Two protons and three neutrons in the 0h11/2 shell with an attraction in J = 2 pairs alone: bounds on the lowest T = 1/2 level

Two protons and three neutrons occupy one j = 11/2 orbit, a finite basis of 24 states. In MeV,
H = −n₂,
where n_J counts the pairs of angular momentum J = 0, …, 11 (isospin 1 for even J, 0 for odd). The lowest level thus has as many J = 2 pairs as its quantum numbers permit. Bound E, the lowest of the 449 levels with isospin T = 1/2 and any total spin I.

Bounds are rounded outwards (lower ones down, upper ones up). Gaps and percentages come from the printed numbers.

⟨H⟩ depends only on the mean n_J ≥ 0, so minimizing it under any conditions that every state obeys bounds E from below. There are 5·4/2 = 10 pairs, so E ≥ 10·(−1) = −10. Written as a sum over pairs, T² fixes Y = n₀ + n₂ + n₄ + n₆ + n₈ + n₁₀ at T(T + 1)/2 + 3·5·3/8 = 6. These sum rules give −6.00, at n₁ = 4 and n₂ = 6.

The square of the rank-k multipole operator (k = 1, …, 11) can't be negative. Recoupled into pairs, it is G_k = 5 + 2 Σ R_k(J) n_J ≥ 0, with R_k(J) = −12(−1)^J{11/2 11/2 J; 11/2 11/2 k} (a 6j symbol). The isovector one (k ≥ 1) is G′_k = 15 + 2 (Σ_(J even) − 3 Σ_(J odd)) R_k(J) n_J ≥ 0. The SO(5) quasi-spin Casimir gives n₀ = [(5 − v)(25 − v)/4 + t(t + 1) − 3/4]/12 at seniority v and reduced isospin t. State counting allows (v, t) = (1, 1/2), (3, 3/2), (3, 1/2) and (5, 1/2), with n₀ = 2, 7/6, 11/12 and 0, so n₀ ≤ 2.

Of these 23 inequalities the minimum violates four. Each step imposes the violated one that raises the bound most. Bounds come from the unrounded minima.
1. G₁ = 5 − (286 n₀ + 278 n₁ + 262 n₂ + 238 n₃ + 206 n₄ + 166 n₅ + 118 n₆ + 62 n₇ − 2 n₈ − 74 n₉ − 154 n₁₀ − 242 n₁₁)/143 is −13.8 there. Imposing G₁ ≥ 0 gains nothing, but moves the minimum to n₁ ≈ 0.213, n₂ = 6 and n₁₁ ≈ 3.79.
2. G′₁ = 15 − (286 n₀ − 834 n₁ + 262 n₂ − 714 n₃ + 206 n₄ − 498 n₅ + 118 n₆ − 186 n₇ − 2 n₈ + 222 n₉ − 154 n₁₀ + 726 n₁₁)/143 is −14.0 there. Imposing G′₁ ≥ 0 gives E ≥ −4.80, at n₁ ≈ 1.17, n₂ ≈ 4.80, n₁₀ ≈ 1.20 and n₁₁ ≈ 2.83. In its place, G₁₁ (which was −1.9) would give −5.27 and G₈ (which was −1.1) would give −5.72.
3. G₃ = 5 − (6006 n₀ + 4998 n₁ + 3198 n₂ + 1006 n₃ − 1058 n₄ − 2450 n₅ − 2730 n₆ − 1722 n₇ + 294 n₈ + 2358 n₉ + 2574 n₁₀ − 2178 n₁₁)/3003 is −1.04 there. Imposing G₃ ≥ 0 gains nothing, but moves the minimum to n₁ ≈ 0.332, n₂ ≈ 4.80, n₃ ≈ 0.912, n₁₀ ≈ 1.20 and n₁₁ ≈ 2.76.
Now all 23 hold. The linear program's multipliers give a certificate, in which no term after the first is negative in this sector. Using Σ n_J = 10,
H = −3993/832 + (55/52) n₀ + (45/52) n₄ + (17/26) n₆ + (19/52) n₈ + (33/128) G₁ + (11/128) G′₁ − (77/208) (Y − 6) ≥ −3993/832.
Leaving out one group at a time, the linear program falls to −6.00 without the odd-rank G_k and to −5.13 without the G′_k, and can spare seniority or the even-rank G_k.

Trial states in this sector bound E from above. The one of seniority 1, with n_J ≈ 2.00, 0.15, 0.31, 0.36, 0.55, 0.56, 0.80, 0.77, 1.05, 0.97, 1.29, 1.18, gives E ≤ −0.30. The best T = 1/2 vector in 783 determinants (40 ms), with n_J ≈ 0.07, 0.32, 3.03, 0.51, 0.70, 0.37, 0.48, 0.50, 0.25, 0.53, 1.48, 1.78, gives E ≤ −3.02. The best vector's excess of 1.78 MeV over −4.80 comes from the certificate's terms (multiplier times value in the unrounded state), led by (45/52)·0.695 for n₄ (34%), (11/128)·6.02 for G′₁ (29%), (17/26)·0.482 for n₆ (18%), (33/128)·0.692 for G₁ (10%) and (19/52)·0.252 for n₈ (5%).

For O of the form a†a†a† (T1) or a†a†a (T2), the three-body terms of O†O + OO† ≥ 0 cancel, which leaves 61 matrix conditions on the n_J, of size ≤ 12. Step 3 violates 15, above all T2 at rank 17/2 and isospin 1/2. That one implies −18 n₀ + 42 n₁ − 40 n₂ + 21 n₃ + 42 n₄ + 36 n₅ + 39 n₆ + 27 n₇ + 9 n₈ + 23 n₉ + 4 n₁₀ + 28 n₁₁ ≥ 0, where step 3 has −77, and this cut alone gives −4.20. With all 61, a minimum (uncertified) has n_J ≈ 0.00, 0.59, 3.85, 0.39, 0.34, 0.05, 0.55, 0.60, 0.00, 0.00, 1.26, 2.37.
conditions | E ≥ | gap | time
sum rules | −6.00 | 116% | <1 ms
linear program | −4.80 | 69% | 3 ms
+ T1 | −4.80 | 69% | 50 ms
+ T2 | −3.85 | 32% | 0.1 s
Gaps to the upper bound are shares of the 2.57 MeV of binding below −0.45, the mean energy of all T = 1/2 states. So −3.85 ≤ E ≤ −3.02 MeV, with the lower bound from the T2 row, whose own certificate isn't printed.

At fixed I, Σ J(J + 1) n_J is fixed too, and each spin gets its own two lower bounds and upper bound. Here are eight of them.
I | levels | linear program | + T1, T2 | E ≤
1/2 | 7 | −4.794 | −3.802 | −1.452
3/2 | 14 | −4.773 | −3.833 | −2.246
5/2 | 20 | −4.737 | −3.850 | −2.527
7/2 | 26 | −4.686 | −3.833 | −2.832
9/2 | 30 | −4.621 | −3.801 | −3.026
11/2 | 34 | −4.542 | −3.760 | −2.951
13/2 | 35 | −4.448 | −3.711 | −2.697
15/2 | 36 | −4.340 | −3.653 | −2.411
The lowest T = 1/2 level lies at or below −3.026. Run on all 24 possible spins, listed or not, the linear program leaves I ≤ 29/2 for it, the least bound among the rest being −2.955 at I = 31/2. Adding T1 and T2 leaves I ≤ 25/2, the least bound among the rest being −3.022 at I = 27/2.